Gap at charge neutrality of a Dirac cone in a hexagonal superlattice with plane group p3

In the infinite plane, H = σ·p + U + mσz with p = −i∇ and

U = 0.1 C₁ − 0.05 C₂
m = 0.5
C₁ = cos x + cos y + cos(x − y)
C₂ = sin(3x − y) − sin(2x − 3y) − sin(x + 2y)

The coordinates are the phases of the reciprocal basis vectors b₁ and b₂, the second anticlockwise of the first, and energies are in units of ħ|b₁| times the cone's velocity. Reciprocal vectors G = (h, j) have integer entries, and |G|² = h² + hj + j². Number the bands in order as …, −1, 1, …, continuing from the bare cones. Bound Δ = min E₁(k) − max E₋₁(k).

Bounds, including those on ‖W‖ and |k| below, are rounded outwards (lower ones down, upper ones up). Percentages and bounds on Δ come from the printed numbers.

Subdivision bounds the two entries of W = U + mσz: 0.22 ≤ 0.5 + 0.1 C₁ − 0.05 C₂ ≤ 0.81 and −0.78 ≤ −0.5 + 0.1 C₁ − 0.05 C₂ ≤ −0.19. So ‖W‖ ≤ 0.81.

H has no lowest level, so a truncated matrix A gives no bound by itself. In the window |E| < 0.82, and for |k| ≤ 0.578, an omitted wave keeps a margin d = |G| − 0.578 − 0.81 − 0.82. If every d is positive, the omitted block of H − E has an inverse between ±1/d, even while W is being switched on. So by the Schur complement, with N states kept, bands −1 and 1 lie between levels N/2 and N/2 + 1 of A − R and the same levels of A + R, where R = Σ W|p⟩⟨p|W/d over the omitted states. A bound counts only if it falls inside the window. Where a coarse search puts the edges:

states | least d | E₋₁ at Γ, in A | certified | E₁ at Γ, in A | certified
14 | (√3 − 0.578) − 1.63 ≈ −0.48 | −0.4831 | no bound | 0.4873 | no bound
38 | (√7 − 0.578) − 1.63 ≈ 0.44 | −0.4827 | [−0.492, −0.474] | 0.4871 | [0.478, 0.496]
86 | (√13 − 0.578) − 1.63 ≈ 1.40 | −0.48221 | [−0.48224, −0.48217] | 0.48658 | [0.48655, 0.48660]

In A, E₋₁ is too low with 14 or 38 states, and E₁ is too high with 14 or 38 states. The lattice's symmetries, with the spin turned to match, leave 1/3 of the zone, a polygon with corners Γ = (0, 0), M′ = (1/2, −1/2), M = (0, 1/2), K′ = (2/3, −1/3) and K = (1/3, 1/3).

k | bare cones | E₋₁ | E₁
Γ | 0, 0 | [−0.483, −0.482] | [0.486, 0.487]
M′ | −0.50, 0.50 | [−0.645, −0.643] | [0.663, 0.665]
K | −0.58, 0.58 | [−0.673, −0.671] | [0.707, 0.709]
K′ | −0.58, 0.58 | [−0.673, −0.671] | [0.707, 0.709]

A is affine in k. On a triangle, the top Ritz value of A + R in the centre's states up to band −1 is convex, and so greatest at a corner. Six triangles give E₋₁ ≤ −0.428:

corners | top Ritz value there
Γ, M, (1/6, 1/6) | −0.428, −0.615, −0.547
Γ, (1/3, −1/6), K | −0.428, −0.523, −0.616
Γ, M′, (1/3, −1/6) | −0.428, −0.615, −0.547
(1/6, 1/6), M, K | −0.540, −0.627, −0.658
(1/3, −1/6), M′, K′ | −0.540, −0.627, −0.658
(1/3, −1/6), K′, K | −0.531, −0.638, −0.606

For E₁, add to A − R a large multiple of the projector on the centre's states up to band −1. By its rank, the least eigenvalue is still at most the level that bounds E₁. That is concave, and so least at a corner. Six triangles give E₁ ≥ 0.431:

corners | least eigenvalue there
Γ, M, (1/6, 1/6) | 0.431, 0.634, 0.553
Γ, (1/3, −1/6), K | 0.431, 0.528, 0.647
Γ, M′, (1/3, −1/6) | 0.431, 0.634, 0.553
(1/6, 1/6), M, K | 0.546, 0.646, 0.693
(1/3, −1/6), M′, K′ | 0.546, 0.646, 0.693
(1/3, −1/6), K′, K | 0.537, 0.670, 0.632

Conversely, E₋₁ ≥ −0.48224 at Γ and E₁ ≤ 0.4866 there too, so Δ ≤ 0.96884. The slack is the distance to that, as a share of its size. Now bisect the worst cell repeatedly, each half keeping its parent's bound if that is better.

triangles | max E₋₁ ≤ | min E₁ ≥ | Δ ≥ | slack | time
6 + 6 | −0.428 | 0.431 | 0.859 | 11% | 0.2 s
24 + 24 | −0.4811 | 0.4855 | 0.9666 | 0.23% | 0.8 s

So 0.9666 ≤ Δ ≤ 0.96884. Discarding the cells whose bounds rule them out puts the maximum within 0.073 of Γ and the minimum within 0.073 of Γ, up to symmetry.